A moment bootstrap for the ionic Hubbard model on the square lattice at n = 1/4

Spin-½ electrons move on an infinite two-dimensional lattice with sites A and B in each cell. Each cell's bonds, with the far end's cell offset in brackets, are A–B, B–A(1,0), B–A(0,1), B–A(1,1). Each site has four bonds.

  H = −Σ_bonds t T_ij + Σ_sites [U d_i + ε n_i],

with T_ij = Σ_σ (c†_iσ c_jσ + h.c.), n_i = n_i↑ + n_i↓ and d_i = n_i↑ n_i↓. Here t = 1 and U = 8; ε = −2 on A; ε = 2 on B. There are n = 1/4 electrons per site, or 1/2 per cell, and e is the ground-state energy per site. Which families of operators raise the lower bound on e most?

Bounds on e are rounded outwards (lower ones down, upper ones up). Gaps and percentages come from the rounded bounds.

For any operators O_a, the matrix ⟨O_a† O_b⟩ is positive semidefinite. The expectation values (moments) of a ground state averaged over the symmetries of H obey this. So the least energy of all symmetric moments that do, and that have the given density, is a lower bound, which a sum of squares certifies. Sites are named by position, so B10 is site B of cell (1,0). The equations of motion
  [c↑(A11), H] = −[c↑(B00) + c↑(B01) + c↑(B10) + c↑(B11)] − 2 c↑(A11) + 8 n↓(A11) c↑(A11),
  [c↑(B00), H] = −[c↑(A00) + c↑(A01) + c↑(A10) + c↑(A11)] + 2 c↑(B00) + 8 n↓(B00) c↑(B00)
suggest which O to try.

Positive density matrices on single bonds, kept throughout, give e ≥ −1.1181. At that optimum the amplitudes g = ⟨c†_i↑ c_j↑⟩ around site A have Σg² = 4 × 0.112² ≈ 0.050, within Pauli's limit ⟨n↑⟩(1 − ⟨n↑⟩) = 0.181 × 0.819 ≈ 0.148. Operators are taken from windows: those of radius 0 to 3, counted in bonds, around the site B00 hold 1, 5, 13 and 25 sites. Taking as O every c_i and c†_i in the largest window gives −0.9894. That optimum has Σg² = 4 × 0.092² ≈ 0.034. The site is empty, spin up, spin down or doubly occupied with probabilities 0.624, 0.188, 0.188 and 0, for which Cauchy–Schwarz allows 0.188(√0.624 + √0)² ≈ 0.117. Adding b_iσ = (2n_i,−σ − 1)c_iσ gives −0.9646. With windows of radius 0, 1, 2 and 3 this bound is −1.1181, −1.1181, −1.0066 and −0.9646.

Upper bounds come from trial states. Uncorrelated sites, filled at random so as to minimize just the on-site terms, have energy −0.5. A Hartree–Fock state in a doubled cell (local spins up to 0.17, hardly any net spin) gives e ≤ −0.8431. Separate strips holding 7/8 of the bonds, in matrix-product states of bond dimension 120, give e ≤ −0.8543. A gap is the distance from a lower bound to −0.8543, relative to the energy −0.5 + 0.8543 = 0.3543 gained over the uncorrelated sites.

Each round now tries every remaining family and keeps the best. One-site operators fill the window of radius 2, and the others that of radius 1, which has 4 bonds. Here a pair i, j is a bond; a triple i, j, k is any three connected sites; l is two bonds from i; ñ_i = n_i − 1; S is the spin. Adjoints and all spin components are included. The 4-site ρ is the density matrix of the sites B00 A01 B01 A11. A ground state also has ⟨[H, O]⟩ = 0, which is tried for number-conserving O of low degree whose equation needs no new moments. Each entry is the rise of the rounded lower bound, in percent of the distance 0.1103 from −0.9646 to the upper bound, and 0 stands for anything under 0.05.
family | new moments at first | round 1 | round 2 | round 3 | round 4 | round 5 | round 6
{n_i, n_i², S_i, c†_i c_j} | 65 | 0 | 0.2 | 0 | 0 | 0 | 0
{c_i c_i, c_i c_j} | 20 | 0 | 0 | 0.3 | 0 | 0 | 0
ñ_i c_j | 64 | 3.0 | 2.1 | 2.2 | kept | kept | kept
S_i c_j | 64 | 6.3 | kept | kept | kept | kept | kept
c†_i c_j c_j | 64 | 0.1 | 0.8 | 0.7 | 0.2 | 0.1 | 0.1
S_i b_j | 64 | 5.8 | 0.6 | 0.2 | 0.4 | 0.3 | 0.2
ñ_i b_j | 64 | 3.0 | 1.6 | 1.6 | 0.1 | 0 | 0
c†_i c_j c_k | 268 | 4.5 | 4.5 | kept | kept | kept | kept
ñ_i ñ_j c_k | 187 | 0 | 0 | 1.6 | 0.9 | 0 | 0
c†_i c_l | 15 | 0 | 0 | 0 | 0 | 0 | 0
c_i c_l | 11 | 0 | 0 | 0.1 | 0 | 0 | 0
ñ_i c_l | 67 | 3.4 | 2.9 | 2.1 | 1.3 | kept | kept
4-site ρ | 288 | 0.2 | 1.2 | 1.5 | 0.6 | 0.7 | kept
⟨[H, O]⟩ = 0 | 0 | 0.6 | 0.4 | 0.4 | 0.5 | 0.5 | 0.4
Once c†_i c_j c_k is in, the gain from ñ_i ñ_j c_k grows from 0% to 1.6%. Once S_i c_j is in, the gain from 4-site ρ grows from 0.2% to 1.2%. Most of what S_i b_j offered in round 1 is also supplied by S_i c_j. Most of what ñ_i b_j offered in round 3 is also supplied by ñ_i c_j.

In the ladder each row adds to those above it. The last columns are some uncertified means at one optimum. Sums and limits use their unrounded values.
added | moments | largest matrix | seconds for this solve alone | lower bound | gap | d_i on A | n_i on A | n_i on B | T_ij | S_i·S_j | Σg² | its Cauchy–Schwarz limit
bonds only | 14 | 4 | <0.1 | −1.1181 | 74% | 0.000 | 0.362 | 0.138 | 0.447 | 0.000 | 0.050 | 0.115
c_i | 33 | 25 | <0.1 | −0.9894 | 38% | 0.000 | 0.376 | 0.124 | 0.368 | −0.004 | 0.034 | 0.117
b_i | 76 | 50 | <0.1 | −0.9646 | 31% | 0.0003 | 0.371 | 0.129 | 0.362 | −0.024 | 0.033 | 0.122
S_i c_j | 140 | 58 | 0.1 | −0.9577 | 29% | 0.0003 | 0.375 | 0.125 | 0.355 | −0.002 | 0.032 | 0.122
c†_i c_j c_k | 409 | 94 | 1 | −0.9527 | 28% | 0.001 | 0.377 | 0.123 | 0.353 | −0.008 | 0.031 | 0.126
ñ_i c_j | 459 | 102 | 2 | −0.9503 | 27% | 0.001 | 0.377 | 0.123 | 0.353 | −0.009 | 0.031 | 0.128
ñ_i c_l | 528 | 114 | 1 | −0.9489 | 27% | 0.001 | 0.377 | 0.123 | 0.353 | −0.008 | 0.031 | 0.128
4-site ρ | 776 | 114 | 3 | −0.9481 | 26% | 0.001 | 0.377 | 0.123 | 0.352 | −0.008 | 0.031 | 0.128
⟨[H, O]⟩ = 0 | 776 | 114 | 3 | −0.9477 | 26% | 0.002 | 0.382 | 0.118 | 0.347 | −0.008 | 0.030 | 0.129
all the others at once | 1148 | 156 | 5 | −0.9465 | 26% | 0.002 | 0.381 | 0.119 | 0.349 | −0.008 | 0.030 | 0.131

From the bound −0.9477 after round 6, leaving out c_i costs 0.0385; b_i costs 0.0241; c†_i c_j c_k costs 0.0038; S_i c_j costs 0.0023; ñ_i c_l costs 0.0015; ñ_i c_j costs 0.0012; 4-site ρ costs 0.0007; ⟨[H, O]⟩ = 0 costs 0.0004.

The gap 0.0922 of the best bound splits among the terms of H by the difference of their uncertified means:
term | coefficient per site | mean in the bound | in the best trial state | part of the gap
d_i on A | 4 | 0.00215 | 0.00279 | 0.0026
n_i on A | −1 | 0.38064 | 0.39396 | −0.0133
d_i on B | 4 | 0.00112 | 0.00100 | −0.0005
n_i on B | 1 | 0.11936 | 0.10604 | −0.0133
T_ij | −2 | 0.34912 | 0.29077 | 0.1167

Result: −0.9465 ≤ e ≤ −0.8543, a gap of 26%. The best mean-field energy found, −0.8431, is too high by 0.0112 to 0.1034.